Bosons with three-body repulsion on the square lattice with diagonals at filling 1

Each site of the infinite square lattice with diagonals (both diagonals of every square are bonds) holds any number of bosons, n = b†b. A site has 4 side bonds and 4 diagonal bonds.
H = −Σ_side K_ij − 2 Σ_diagonal K_ij + Σ u_i, with K_ij = b_i†b_j + h.c. and u = −n(n − 1) + (10/3)n(n − 1)(n − 2).
Bound e, the lowest energy per site at mean density ⟨n⟩ = 1.

Bounds and percentage ranges are rounded outwards (lower ends down, upper ends up), and the tail's coefficients down. Gaps and other percentages come from the printed numbers.

Anderson's bound writes H as a sum of overlapping cluster Hamiltonians h, each at least its lowest level. A chemical potential handles the density: replacing u by v = u + 10n shifts e by 10. Each h conserves N = Σ n, so small N can be diagonalized (levels at or near the minimum are rounded down, to certified floors). For the tail of large N, h is bounded by a sum of one-site floors, since ±K_ij ≤ n_i + n_j.
A side bond has h = −K₁₂ + (1/12)(v₁ + v₂). On |1, 1⟩, |2, 0⟩ (symmetrized) it is [5/3, −2; −2, 3/2]. For N = 0…4 the lowest levels are 0, −0.167, −0.4185, −0.404, 0.023. For whole n the floor is (5/18)n³ − (11/12)n² + (17/36)n ≥ n − 2.5 on each end, so h ≥ N − 5, which is at least 0 from N = 5 on.
A diagonal bond has 2 times the h of a side bond.
So e ≥ −10 + 2 × (−0.4185) + 2 × (−0.837) ≥ −12.511.

For the star of bonds around a site, let h be 0.53u + 4.94n at the centre, plus the mean of 0.16u + 1.68n − 2K over its 4 side neighbours, plus the mean of 0.31u + 3.36n − 4K over its 4 diagonal neighbours. For N = 0…12 the lowest levels are 0, −0.246, −0.532, −0.811, −1.059, −1.263, −1.419, −1.526, −1.583, −1.5889, −1.542, −1.439, −1.277, and none is below −1.050 from there to N = 24. For whole n the floor is (53/30)n³ − 5.83n² + (901/300)n ≥ n − 5.18 on the centre, (2/15)n³ − 0.44n² + (17/75)n ≥ n − 2.68 on each of 4 tips and (31/120)n³ − 0.8525n² + 0.43416n ≥ n − 2.4751 on each of 4 tips, so h ≥ N − 25.8004, which is at least −0.8004 from N = 25 on. The stars add up to H with u replaced by u + 9.98n, so e ≥ −9.98 − 1.5889 ≥ −11.569.

Trial states bound e from above. The best Gutzwiller product of one-site states that was found has probabilities P(0), P(1), … ≈ 0.314, 0.412, 0.234, 0.038, 0.002, <0.001, … with |⟨b⟩| = 0.98. From its unrounded amplitudes, on-site energy 0.166 and hopping −11.47 give e ≤ −11.304. Products of clusters of 2 sites, holding 1/4 of the diagonal bonds, give −11.313. Those of 3 sites, holding 1/3 of the diagonal bonds, give −11.317. Those of 4 and 2 sites, holding 5/12 of the diagonal bonds, give −11.320.

In the table, a cluster's bonds first have equal weights within a class, each with its share of its ends. Then each u, n and bond gets its own weight. The chemical potential is optimized for every entry. Sectors up to the listed N are certified one by one, on symmetric states, which hold the lowest level by Perron–Frobenius. A 4-clique is four mutually bonded sites, and also counts as two triangles on one bond. Gaps from the reweighted bounds to −11.320 are relative to T = 11.5, the size of the hopping energy in the cluster product.
clusters | sites | N ≤ | states in the largest sector | e ≥ (equal) | e ≥ (reweighted) | gap | seconds
bonds | 2, 2 | 24 | 13 | −12.511 | −12.511 | 10% | 0.1
triangles | 3 | 8 | 25 | −12.083 | −12.083 | 6.6% | 0.06
4-cliques | 4 | 10 | 47 | −11.913 | −11.913 | 5.2% | 0.04
two triangles on one bond | 4, 4, 4 | 10 | 161 | −11.906 | −11.888 | 4.9% | 0.8
stars | 9 | 27 | 151832 | −11.570 | −11.569 | 2.2% | 330

For the stars, leaving the weights of n or of u unoptimized gives −11.569 or −11.570. With all weights free, also making equivalent sites agree on every P(n) up to n = 4 adds nothing visible. At the reweighted optimum (−11.569) the 9-site cluster has N = 9, and P(n) ≈ 0.305, 0.424, 0.237, 0.033, 0.001, <0.001, … on a site of degree 8, against 0.314, 0.413, 0.235, 0.037, 0.001, <0.001, … in the cluster product. Thus −11.569 ≤ e ≤ −11.320, and the Gutzwiller bound is too high by 0.13% to 2.4% of T.

With the hopping scaled by s, using reweighted two triangles on one bond:
s | e ≥ | Gutzwiller e ≤ | its largest |⟨b⟩|
1/4 | −3.204 | −2.973 | 0.93
1/2 | −6.044 | −5.659 | 0.96
3/4 | −8.951 | −8.455 | 0.97
5/4 | −14.842 | −14.185 | 0.98
3/2 | −17.806 | −17.088 | 0.99
2 | −23.754 | −22.934 | 0.99
As e is concave in s, the true hopping energy at s = 1 is at least (−23.754 + 11.32)/1 = −12.434 and at most (−11.32 + 3.204)/0.75 < −10.821.